Exactly solvable pieces for the spin-1 Heisenberg model on the three-dimensional Lieb lattice

Spins 1 sit on the infinite three-dimensional Lieb lattice (a simple cubic lattice with an extra site on every bond). Its 3D cell has four sites (A, B1 to B3), and B1(0,1,0) is B1 shifted by (0,1,0) cells. Each cell's six bonds are equivalent, with J = 1: A–B1, A–B1(0,1,0), A–B2, A–B2(0,0,1), A–B3, A–B3(−1,0,0).
H = Σ J Sᵢ·Sⱼ counts each bond once, with ħ = 1. Bound the ground-state energy per site, e.

Decimal bounds are rounded outwards (lower ones down, upper ones up). Gaps and percentages come from the printed numbers.

Let c be the mean of ⟨S·S⟩ over the bonds. There are 3/2 bonds per site, so e = (3/2)c. An operator inequality on a small piece, averaged over its symmetry copies, constrains c in any state. Minimizing e under such constraints gives a lower bound. A piece's sites are numbered as listed, and a sum of spins shares its letter with its quantum number.

Single bonds allow −2 ≤ c ≤ 1, so e ≥ −3, with the optimum c = −2.

Stars.
(a) On the six-arm star {A, B1, B2, B3, B1(0,1,0), B2(0,0,1), B3(−1,0,0)}, K = S₂+…+S₇ and T = S₁+K give S₁·K = (1/2)T(T+1) − (1/2)K(K+1) − 1, with minimum −7 at (K, T) = (6, 5) (next −6 at (5, 4), then −5 at (4, 3)). Its six bonds give 6c ≥ −7, which the last optimum's −12 violates.
By (a), e = (1/4)(6c) ≥ −7/4, now at c = −7/6.

Trial states give upper bounds.
Put B1, B2 and B3 down and A up in every cell. Then 6 of 6 bonds are antiparallel, so c = −1 and e ≤ −3/2 = −1.5.
On each antiparallel bond, with i up and j down, now apply exp(−2iθ SˣᵢSʸⱼ), and write s = sin θ, u = cos θ. These gates commute, and a partner of spin S shortens a site's mean spin by u^(2S). Summing 2S over a site's partners gives m = 12 (A) and 4 (B1, B2, B3). With g = uᵐ⁻¹, a gated bond's ⟨S·S⟩ is multiplied by gᵢgⱼ + s(gᵢ + gⱼ):
  c = −u¹⁴ − su³ − su¹¹
At s = 0.13, c ≈ −1.1326 and e ≤ −1.6989.

Each row keeps the pieces above it, except in the last column. Gaps run from the exact fractions above to the −1.6989 of the gated state, relative to its magnitude.
pieces added | inequalities kept for these pieces (the strongest for each left side) | e ≥ | gap | e ≥ from these and single bonds
single bonds | 2 | −3.0000 | 77% | −3.0000
stars | 1 | −1.7500 | 3.0% | −1.7500

So −1.7500 ≤ e ≤ −1.6989.